Bound states of a waveguide link with two leads

· · · · A ·
· · · · B C
· · · D E ·
· F G H · ·
I J · K L ·
↓ · · ↓ · ·

The lettered columns are 5, 4, 4, 4, 4 and 5 wide, and the rows, from the top, 3, 5, 5, 3 and 3 high. Each arrow continues its row or column to infinity. With hard walls, bound the eigenvalues λₙ of −∇² below the continuum.

Bounds are rounded outwards (lower ones down, upper ones up). Gaps and binding energies come from the printed numbers.

The leads are 4 and 5 wide, so the continuum's edge is π²/25 = 0.3947842. Hersch's method gives each shared border its own number p, and adds p∫ψ² over that border to the energy on one side and −p∫ψ² on the other, which changes nothing in total. Each piece then separates into intervals with these Robin coefficients at their ends (∞ at walls), and λ₁ is at least the lowest piece's level. The table gives each interval's two coefficients and its ground state, with rounded constants and coordinates measured within the piece, and adds up the exact levels, each rounded down.

piece | x ends: ground state | y ends: ground state | level ≥
A | (∞, ∞): sin(πx/4) | (−0.6, ∞): sinh(0.560(3−y)) | 0.616 − 0.314 = 0.302
B | (∞, 0.3): sin(0.523x) | (−0.1, 0.6): sin(0.146(5−y) + 0.24) | 0.273 + 0.021 = 0.294
C | (−0.3, ∞): sinh(0.258(5−x)) | (∞, ∞): sin(πy/5) | −0.067 + 0.394 = 0.327
D | (∞, 0): sin(πx/8) | (0.3, ∞): sin(0.435(5−y)) | 0.154 + 0.189 = 0.343
E | (0, ∞): cos(πx/8) | (∞, 0.1): sin(0.367y) | 0.154 + 0.134 = 0.288
F | (∞, −0.4): sinh(0.356x) | (0.3, ∞): sin(0.665(3−y)) | −0.127 + 0.442 = 0.315
G | (0.4, −0.8): cosh(0.801x + 0.55) | (∞, ∞): sin(πy/3) | −0.642 + 1.096 = 0.454
H | (0.8, ∞): sin(0.620(4−x)) | (0.3, −0.3): exp(0.3y) | 0.384 − 0.090 = 0.294
I | (∞, −0.4): sinh(0.383x) | (0.29, ∞): sin(0.661(3−y)) | −0.147 + 0.437 = 0.290
J | (0.4, ∞): sin(0.550(4−x)) | (∞, −0.3): sin(0.181y) | 0.302 + 0.032 = 0.334
K | (∞, 0.8): sin(0.620x) | (0.55, −0.3): sinh(0.257y + 0.51) | 0.384 − 0.066 = 0.318
L | (−0.8, ∞): sinh(0.797(4−x)) | (∞, ∞): sin(πy/3) | −0.636 + 1.096 = 0.460

The lead at I, with p = −0.29, has π²/25 − 0.29² ≥ 0.310 and the lead at K, with p = −0.55, has π²/16 − 0.55² ≥ 0.314. So λ₁ ≥ 0.288.

Cutting off a lead 1.5 widths down with a Robin wall of coefficient κ leaves a tail that costs at least its threshold minus κ². So λₙ is at least the smaller of that and the cut region's n-th level, which finite elements bound by Lehmann–Goerisch. The same functions, with tails that decay at the rate κ, give upper bounds. Binding is the edge minus the upper bound.

n | widest lead's κ | lower | upper | binding/edge | gap/binding
1 | 0.07322 | 0.389376 | 0.389415 | 1.36% | 0.73%

Neumann cuts at the arrows' tails (Robin ones in narrower leads) leave level 2 at or above 0.4533, so exactly one level lies below the edge. The maps give the trial probabilities in percent (uncertified).

n = 1, with under 1% in the leads:
 ·  ·  ·  ·  2  ·
 ·  ·  ·  · 38 17
 ·  ·  · 16 25  ·
 · <1 <1  2  ·  ·
<1 <1  · <1 <1  ·